The first light-hole miniband of a GaAs/AlGaAs superlattice with five layers in 13.4 nm

At zero in-plane momentum, a light hole's envelope u(z) has H = −(d/dz) p (d/dz) + V, with p = (38.1/m) meV nm² for a relative mass m. These model layers repeat without end:

layer | material | d (nm) | V (meV) | m
1 | Al0.3Ga0.7As | 1.2 | 150 | 0.12
2 | GaAs | 4 | 0 | 0.09
3 | Al0.3Ga0.7As | 1.2 | 150 | 0.12
4 | GaAs | 4 | 0 | 0.09
5 | Al0.1Ga0.9As | 3 | 50 | 0.1

Enclose miniband 1 for all Bloch vectors, in meV.

All bounds are rounded outwards (lower ones down, upper ones up). Widths, gaps and percentages come from the printed bounds.

A free (Neumann) cut lets u jump, so it can only lower the levels. A hard (Dirichlet) one forces u = 0, and can only raise them. Neither leaves any dependence on the Bloch vector. Cutting all five interfaces leaves boxes with levels V + p(jπ/d)², from j = 0 if free and j = 1 if hard. Here p ≈ 317.5, 423.3, 317.5, 423.3, 381.0 and pπ²/d² ≈ 2176, 261.1, 2176, 261.1, 417.8. Rounded outwards, the free levels start 0, 0 and the hard ones 262, 262.

Cutting through the middles of layers 1 and 3 leaves two wells.

between layers | lowest free levels ≥ | lowest hard levels ≤
1 and 3 | 30.8, 217.7 | 138.4
3 and 1 | 32.4 | 72.7, 252.8

Sorted, these put miniband 1 in [30.8, 72.7] and miniband 2 above 32.4, which doesn't separate them.

Each level is certified by a count. A layer's solution with end values u and w gives ⟨H − E⟩ = a(u² + w²) − 2buw, where q = √(|E − V|/p), a = pq cot qd and b = pq/sin qd (hyperbolic if E < V). Adding these forms gives an exact Schur complement, a cyclic matrix in which neighbouring interfaces couple by −b (the last by +b if u is antiperiodic). So the levels below E number Σ ⌊qd/π⌋, over layers with E > V, plus that matrix's negative pivots (Wittrick–Williams).

By Floquet theory the bottom of miniband 1 is the first periodic level. At E = 32.6, with p and q unrounded in the later columns:

layer | E − V | q | qd | a | b
1 | −117.4 | 0.6081 | 0.730 | 309.957 | 242.484
2 | 32.6 | 0.2775 | 1.110 | 58.318 | 131.155
3 | −117.4 | 0.6081 | 0.730 | 309.957 | 242.484
4 | 32.6 | 0.2775 | 1.110 | 58.318 | 131.155
5 | −17.4 | 0.2137 | 0.641 | 143.941 | 118.700

From the interface before layer 1, the diagonal is 453.898, 368.275, 368.275, 368.275, 202.259 and the corner entry −118.700. These rounded entries have pivots 454, 239, 296, 170, 0.11, of the same signs as the exact ones, so the count is 0 + 0 = 0 and the bottom is above 32.6.

The top of miniband 1 is the first antiperiodic level. At E = 46:

layer | E − V | q | qd | a | b
1 | −104 | 0.5723 | 0.687 | 304.931 | 244.874
2 | 46 | 0.3296 | 1.319 | 35.966 | 144.107
3 | −104 | 0.5723 | 0.687 | 304.931 | 244.874
4 | 46 | 0.3296 | 1.319 | 35.966 | 144.107
5 | −4 | 0.1025 | 0.307 | 130.975 | 125.022

From the interface before layer 1, the diagonal is 435.906, 340.897, 340.897, 340.897, 166.941 and the corner entry 125.022. These rounded entries have pivots 436, 203, 239, 89.8, −0.032, of the same signs as the exact ones, so the count is 0 + 1 = 1 and the top is below 46.

Bisecting on the same count gives the levels for each choice of cut:

cut at | bottom ≥ | top ≤ | excess over the last row's width | time
every interface | 0 | 262 | 1855% | –
every barrier | 30.8 | 72.7 | 213% | 0.3 s
middle of layer 1 only | 31.69 | 46.04 | 7.1% | 85 ms on average
middle of layer 2 only | 31.8 | 49.5 | 32% | –
middle of layer 3 only | 32.1 | 58.1 | 94% | –
middle of layer 4 only | 32.3 | 59.5 | 103% | –
middle of layer 5 only | 29.2 | 49.7 | 53% | –
no cut | 32.60 | 46.00 | – | 46 ms

The free cut in layer 1 loses about 0.91 at the bottom. Adding γu² just after it and subtracting γu² just before it changes nothing in the uncut crystal, but makes the bound 32.36 at γ = 17, 32.60 at γ = 35 and 31.56 at γ = 70 meV nm. These γ are chosen from the uncut crystal's edge state, as about half, once and twice its p(du/dz)/u ≈ 34.9 there.

With no cut, the bottom is also at most 32.61 and the top at least 45.99, so the width lies in [13.38, 13.40]. Miniband 2 starts in [61.32, 61.33], so the gap above lies in [15.32, 15.34].